A donor in a parabolic wire and a transverse magnetic field

The confinement has ω_x = 0.5 and ω_z = 0.5, and B = 2 lies along z. In effective atomic units and without spin, H = ½(p + A)² + 0.125x² + 0.125z² − 1/r, with A = (0, 2x, 0). Enclose E, the lowest level with even parity under (x, y) → (−x, −y) and even parity under z → −z, in the 3D continuum.

Bounds, including intermediate ones, are rounded outwards (lower ones down, upper ones up). Gaps and percentages come from the printed numbers.

Expanded, H = H₀ − 1/r with H₀ = ½p² + 2.125x² + 0.125z² + 2x p_y. Its normal modes have Ω⁴ − 4.25Ω² = 0, or Ω = 0 and 2.062; Ω = 0.5 along z. So its spectrum in the sector starts at E₀ ≈ 1.281.

By the diamagnetic inequality, 0.32(p + A)² − 1/r ≥ −0.5/0.64. The rest of H is at least 0.539, so E ≥ −0.243. Giving 0.027p² to the attraction puts its level n = 1 at −0.5/0.054. Then H₀ − 0.027p² has Ω⁴ − 4.0205Ω² = 0, or Ω = 0 and 2.005; Ω = 0.4863 along z, so it's at least 1.245. Together, E ≥ −8.015. From above, the trial function e^(−λr) with nℓ, m = 1s, 0 has ⟨H⟩ = 0.5λ² − λ + 2.25/λ², and λ = 1.8 gives E ≤ 0.515.

To prove E ≥ ε, show that H − ε has no negative eigenvalue. For a share t of the kinetic energy, write H − ε = [t(p² + λ²)/2 − 1/r] + W. The bracket is diagonal in the Sturmians, which are Coulomb functions with the common exponent λ and ⟨1/r⟩ = 1. Its entries are tλn − 1, with n = radial nodes + ℓ + 1, so only the first few are negative. If W ≥ 0, then W ≥ WP(PWP)⁻¹PW for any projector P (Aronszajn), and with P on a few Sturmians that leaves a finite matrix. For one function φ, with w = ⟨s, Wφ⟩ on each Sturmian s, the determinant changes sign, so that one negative eigenvalue is lifted, if ⟨φ, Wφ⟩ + Σw²/(tλn − 1) < 0. Sturmians left out of a table have w = 0.

Take t = 0.051, λ = 12 and ε = −2.5. Then H₀ − 0.0255p² has Ω⁴ − 4.0333Ω² = 0, or Ω = 0 and 2.0083; Ω = 0.48708 along z, so it's at least 1.2476. That is at least ε + tλ²/2 = 1.172, so W ≥ 0. For the single Sturmian φ with nℓ, m = 1s, 0,
  Wφ = [11.388/r − 69.5 + 2.125x² + 0.125z² + 2x p_y]φ.
The table has each operator's element between s and φ at λ = 1. By scaling, w is their sum with the weights −69.5/12 ≈ −5.7917, 2.125/12³ ≈ 0.0012297, 0.125/12³ ≈ 7.2338e-5 and 2/12 ≈ 0.16667, plus 11.388 for s = φ.
s (nℓ, m) | overlap | x² | z² | x p_y | w | tλn − 1 | w²/(tλn − 1)
1s, 0 | 1 | 1 | 1 | 0 | 5.598 | −0.388 | −80.77
2s, 0 | −√2/2 | −3√2/2 | −3√2/2 | 0 | 4.093 | 0.224 | 74.79
3s, 0 | 0 | √3 | √3 | 0 | 0.002255 | 0.836 | 6.1e-6
3d, 2 | 0 | 3/2 | 0 | 1/2 | 0.08518 | 0.836 | 0.0087
3d, 0 | 0 | −√6/2 | √6 | 0 | −0.001329 | 0.836 | 2.1e-6
3d, −2 | 0 | 3/2 | 0 | −1/2 | −0.08149 | 0.836 | 0.0079
4s, 0 | 0 | −1/2 | −1/2 | 0 | −6.510e-4 | 1.448 | 2.9e-7
4d, 2 | 0 | −√6/4 | 0 | 0 | −7.530e-4 | 1.448 | 3.9e-7
4d, 0 | 0 | 1/2 | −1 | 0 | 5.425e-4 | 1.448 | 2.0e-7
4d, −2 | 0 | −√6/4 | 0 | 0 | −7.530e-4 | 1.448 | 3.9e-7
The last column and ⟨φ, Wφ⟩ = 5.598 add up to −0.37 < 0. That lifts the bracket's only negative entry, so E ≥ −2.5.

Now P takes all Sturmians with n ≤ N. The upper bound is Rayleigh–Ritz's in the same shells, with its own λ, and both are checked in interval arithmetic.
N | functions | λ | t | lower | upper | gap/binding | seconds, given λ
1 | 1 | 12 | 0.051 | −2.5 | 0.52 | 2.5 | 0.01
2 | 2 | 9 | 0.051 | −0.90 | 0.42 | 1.1 | 0.01
3 | 6 | 8 | 0.049 | −0.32 | 0.168 | 0.41 | 0.01
5 | 19 | 8 | 0.04 | −0.04 | 0.100 | 0.12 | 0.01
7 | 44 | 8 | 0.0376 | 0.049 | 0.0841 | 0.029 | 0.03
10 | 110 | 8 | 0.0369 | 0.0747 | 0.08054 | 0.0049 | 0.09
14 | 280 | 5 | 0.054 | 0.07985 | 0.080122 | 2.3e-4 | 0.2
17 | 489 | 5 | 0.054 | 0.080091 | 0.080109 | 1.5e-5 | 0.8
With E₀ ≈ 1.2807764, the binding energy obeys 1.200667 ≤ E₀ − E ≤ 1.200686, and relative gaps use its lower end. The earlier lower bounds fall short of the best upper one by 27% (diamagnetic inequality), 674% (shared kinetic energy) and 215% (one-function projection). For a host like GaN (mass 0.22, permittivity 9.5) the energy unit is 66.3 meV, so this level lies about 79.6 meV below E₀ at 252 T.

Perturbation theory from −1/2 adds 2.25 at first order, and −1161/64 (ℓ = 0) and −487/32 (ℓ = 2) at second order. Its total, −31.6, is below the best lower bound by 2640% of the binding energy.

Keeping only the lowest angular momenta, at N = 14 and the same λ, with t searched afresh:
max ℓ | its weight in ψ at N = 17 (uncertified) | lower | upper
0 | 0.9023 | none found | 0.41
2 | 0.0885 | −0.26 | 0.126
4 | 0.0082 | 0.004 | 0.0876
6 | 8.8e-4 | 0.063 | 0.0814
8 | 1.1e-4 | 0.0766 | 0.08033

The best Ritz function's moments (uncertified), with the first trial's in brackets, are ⟨1/r⟩ ≈ 1.48 (1.80), ⟨x²⟩ ≈ 0.298 (0.309), ⟨y²⟩ ≈ 0.341 (0.309), ⟨z²⟩ ≈ 0.442 (0.309) and ⟨L_z⟩ ≈ 0.0407 (0).

Other levels, bounded the same way:
sector | level | lower | upper | level − E ≥ | ≤
even m, odd in z | 1 | 1.1514 | 1.1524 | 1.0712 | 1.0724
odd m, even in z | 1 | 0.6022 | 0.6036 | 0.5220 | 0.5236
odd m, odd in z | 1 | 1.3092 | 1.3116 | 1.2290 | 1.2316

Varying B:
B | E₀ | binding at least | at most
0.7 | 0.6801 | 0.9422 | 0.9423
1.4 | 0.9933 | 1.0919 | 1.0921
2 | 1.281 | 1.2006 | 1.2007
2.8 | 1.672 | 1.3223 | 1.3241